Bound states of a network with five attractive vertices and one lead

The wires are AC, AD of length 1; AB, BE, CF, DF of length 3. A half-infinite lead starts at B. A continuous ψ has the energy ∫ψ′² + Σαψ(vertex)², with α = −3/2 at B and E; α = −1 at C and F; α = −1/2 at D; α = 0 at A. Count the levels λ = −κ² below the continuum, and bound them.

Bounds on λ and κ are rounded outwards (lower ones down, upper ones up), and for the supersolution κ coth κℓ is rounded down and κ/sinh κℓ up. Percentages and factors come from the printed bounds, and are rounded up.

For given vertex values, named after the vertices, the least energy is approached with ψ linear on the wires and nearly constant on the leads:

7A²/3 − 5B²/6 + C²/3 + 5D²/6 − 7E²/6 − F²/3 − 2AB/3 − 2AC − 2AD − 2BE/3 − 2CF/3 − 2DF/3
= −(7/6)(E + 2B/7)² − (31/42)(B + 14A/31)² + (77/31)(A − 31C/77 − 31D/77)² − (16/231)(C + 93D/16 + 77F/16)² + (133/48)(D + 11F/19)² + (13/38)F².

With three negative squares, there are exactly three negative levels.

Cutting every wire at its midpoint lowers all levels, and forcing ψ = 0 at a vertex's neighbours raises the lowest. Either way, each attractive vertex is left at the centre of a star, whose κ solves one equation.

vertex | cut star | pinned star
B | κ[1 + 2 tanh(3κ/2)] = 3/2, κ ≤ 0.613 | κ[1 + 2 coth(3κ)] = 3/2, κ ≥ 0.458
C | κ[tanh(κ/2) + tanh(3κ/2)] = 1, κ ≤ 0.816 | unbound: Σ1/ℓ = 4/3 ≥ 1
D | κ[tanh(κ/2) + tanh(3κ/2)] = 1/2, κ ≤ 0.538 | unbound: Σ1/ℓ = 4/3 ≥ 1/2
E | κ[tanh(3κ/2)] = 3/2, κ ≤ 1.531 | κ[coth(3κ)] = 3/2, κ ≥ 1.49
F | κ[2 tanh(3κ/2)] = 1, κ ≤ 0.661 | κ[2 coth(3κ)] = 1, κ ≥ 0.429

So −2.35 ≤ λ₁ ≤ −2.22.

For given vertex values, the least energy plus κ²∫ψ² is a quadratic form. Its matrix Q has the diagonal α + κ×(leads) + Σκ coth κℓ and the off-diagonals −κ/sinh κℓ. At κ = 1.51, (κ coth κℓ, κ/sinh κℓ) is (1.664, 0.702) for ℓ = 1; (1.510, 0.033) for ℓ = 3. Rounded down and applied to (1, 1, 1, 1, 20, 1), Q gives

A: 4.838×1 − 0.033×1 − 0.702×(1 + 1) = 3.401
B: 3.030×1 − 0.033×(1 + 20) = 2.337
C: 2.174×1 − 0.702×1 − 0.033×1 = 1.439
D: 2.674×1 − 0.702×1 − 0.033×1 = 1.939
E: 0.010×20 − 0.033×1 = 0.167
F: 2.020×1 − 0.033×(1 + 1) = 1.954

Such a positive vector with no negative row (a supersolution) makes Q positive semidefinite, so λ₁ ≥ −2.2801. In general Q has one negative pivot for each level below −κ². Take the pivots from A to F.

At κ = 1.501 they are 4.82, 3.00, 2.06, 2.55, 0.0010, 2.00, and at 1.499 the negative one is E's −0.0010, so −2.2531 ≤ λ₁ ≤ −2.2470.
At κ = 0.603 they are 2.87, 0.361, 0.434, 0.696, −0.987, 0.00063, and at 0.602 the negative ones are E's −0.99 and F's −0.0038, so −0.3637 ≤ λ₂ ≤ −0.3624.
At κ = 0.441 they are 2.64, −0.067, 0.346, 0.699, −0.877, 0.0012, and at 0.44 the negative ones are B's −0.069, E's −0.88 and F's −0.018, so −0.19449 ≤ λ₃ ≤ −0.19360.

Against those upper bounds, κ² of the deepest cut stars overstates the binding energies by at most 4.4%, 84% and a factor of 2.3, and the supersolution, with κ set just above the numerical ground state's, overstates the first by at most 1.5%.